Closed-form bounds for a 16-site piece of the square lattice in the Hubbard model

The sites, with one orbital each, lie on a square grid:

     1   2   3
             4
     5   6   7   8
 9  10      11  12
13  14  15  16

The 18 nearest-neighbour bonds are 1–2–3–4, 5–6–7–8, 9–10, 11–12, 13–14–15–16, 4–7, 5–10, 7–11, 8–12, 9–13, 10–14 and 11–16. The Hamiltonian is H = −t Σ hᵢⱼ + U Σ nᵢ↑nᵢ↓, where hᵢⱼ = Σσ (c†ᵢσ cⱼσ + h.c.) hops along a bond. Here t = 1 and U = 12, so energies are in units of t.

We bracket E₀, the lowest energy of this finite lattice model with 16 electrons, from the bond graph and its spectrum. Working figures are rounded, while bounds come from interval arithmetic.

Bounds are rounded outwards (lower ones down, upper ones up), and working figures to the nearest. Gaps and percentages come from the printed bounds, and a percentage after “at least” is rounded down.

The graph is bipartite, with the eight sites 1, 3, 5, 7, 9, 12, 14 and 16 on one sublattice and eight on the other, so by Lieb's theorem the ground state has spin 0. Its adjacency matrix A has no zero eigenvalues, and the eigenvalues are ±x, where y = x² solves y⁸ − 18y⁷ + 123y⁶ − 405y⁵ + 680y⁴ − 566y³ + 211y² − 27y + 1 = 0. So x = 2.50733, 2.23709, 1.64601, 1.46853, 1, 0.80456, 0.36288 and 0.25263. Dropping the repulsion gives E₀ ≥ −2Σx ≥ −20.559.

At half filling the repulsion equals 6Σ(nᵢ − 1)². Shared equally among each site's bonds, it leaves 18 dimers, whose lowest states are singlets at w/2 − √(w²/4 + 4), with w the mean of 12/degree over the two ends.

degrees | bonds | w | energy ≥
1 and 2 | 1 | 9 | −0.4245
2 and 2 | 6 | 6 | −0.6056
2 and 3 | 6 | 5 | −0.7016
2 and 4 | 3 | 9/2 | −0.7604
3 and 3 | 1 | 4 | −0.8285
3 and 4 | 1 | 7/2 | −0.9076

These add up to −12.2850. Give each site all of its repulsion and half of each hop. Its d neighbours act as one orbital with hopping √d/2, so that star's lowest energy is 3 − √(9 + d). With one of degree 1, 11 of degree 2, three of degree 3 and one of degree 4, E₀ ≥ −0.1623 − 11×0.3167 − 3×0.4642 − 0.6056 = −5.6442.

Langer and Mattis's bound splits H − 48 by spin, into two copies of Tσ + 3Σsᵢ(nᵢσ − ½), where Tσ is one spin's hopping and sᵢ = 2nᵢ,−σ − 1 = ±1 is conserved. With s the diagonal matrix of those signs, each is at least −½tr√(A² + 9 − 3(As + sA)). Changing sign on one sublattice reverses only the last term, so by concavity it can be dropped:
E₀ ≥ 48 − tr√(A² + 9) ≈ 48 − 2(3.9098 + 3.7423 + 3.4219 + 3.3401 + 3.1623 + 3.1060 + 3.0219 + 3.0106) = −5.4298, and the certified bound is E₀ ≥ −5.430.

For upper bounds, let the two spins fill the negative levels of −A with opposite staggered potentials ±Δ. At Δ = 5.8, with ω = √(x² + Δ²), each eigenvalue ±x contributes −x²/ω to the hopping energy and Δ/ω to the total staggered moment.

x | eigenvalues | ω | x²/ω | Δ/ω
2.50733 | 2 | 6.31876 | 0.99493 | 0.91790
2.23709 | 2 | 6.21648 | 0.80505 | 0.93300
1.64601 | 2 | 6.02904 | 0.44938 | 0.96201
1.46853 | 2 | 5.98302 | 0.36045 | 0.96941
1.00000 | 2 | 5.88558 | 0.16991 | 0.98546
0.80456 | 2 | 5.85554 | 0.11055 | 0.99051
0.36288 | 2 | 5.81134 | 0.02266 | 0.99805
0.25263 | 2 | 5.80550 | 0.01099 | 0.99905

The hopping energy is −5.84784, and the moment per site is m = 0.969424. Each site's double occupancy is (1 − mᵢ²)/4, and uneven moments only lower the total, so this spin-density wave's repulsion is at most 48(1 − m²) ≈ 2.89042, and E₀ ≤ −2.957. A self-consistent unrestricted determinant reaches −2.961, with |n↑ − n↓| = 0.99 (1), 0.97 (2, 3, 4, 5, 6, 8, 9, 12, 13, 15, 16), 0.96 (10, 11, 14) and 0.95 (7) on the sites in brackets.

A product of singlets puts the two-electron ground state on 1–2, 3–4, 5–10, 6–7, 8–12, 9–13, 11–16 and 14–15 (6 − √40 = −0.3246 each). The other 10 bonds average to zero, so E₀ ≤ −2.596.

With the unrestricted determinant, −5.430 ≤ E₀ ≤ −2.961, a gap of 83% of that state's binding energy from separate sites. A matrix-product state of bond dimension 200 reaches −3.911, so at least 38% of that gap is on the upper side. Redoing the closed-form constructions at other U, with Δ retuned (to 0, the free determinant, for U ≤ 1), gives:

U | E₀ ≥ | ≤ spin-density wave | ≤ product of singlets | gap to the best of these
0.5 | −18.727 | −18.558 | −14.124 | 0.91%
1 | −17.190 | −16.558 | −12.492 | 3.8%
2 | −14.728 | −12.752 | −9.888 | 15%
4 | −11.291 | −8.025 | −6.627 | 41%
8 | −7.440 | −4.360 | −3.777 | 71%
16 | −4.237 | −2.231 | −1.969 | 90%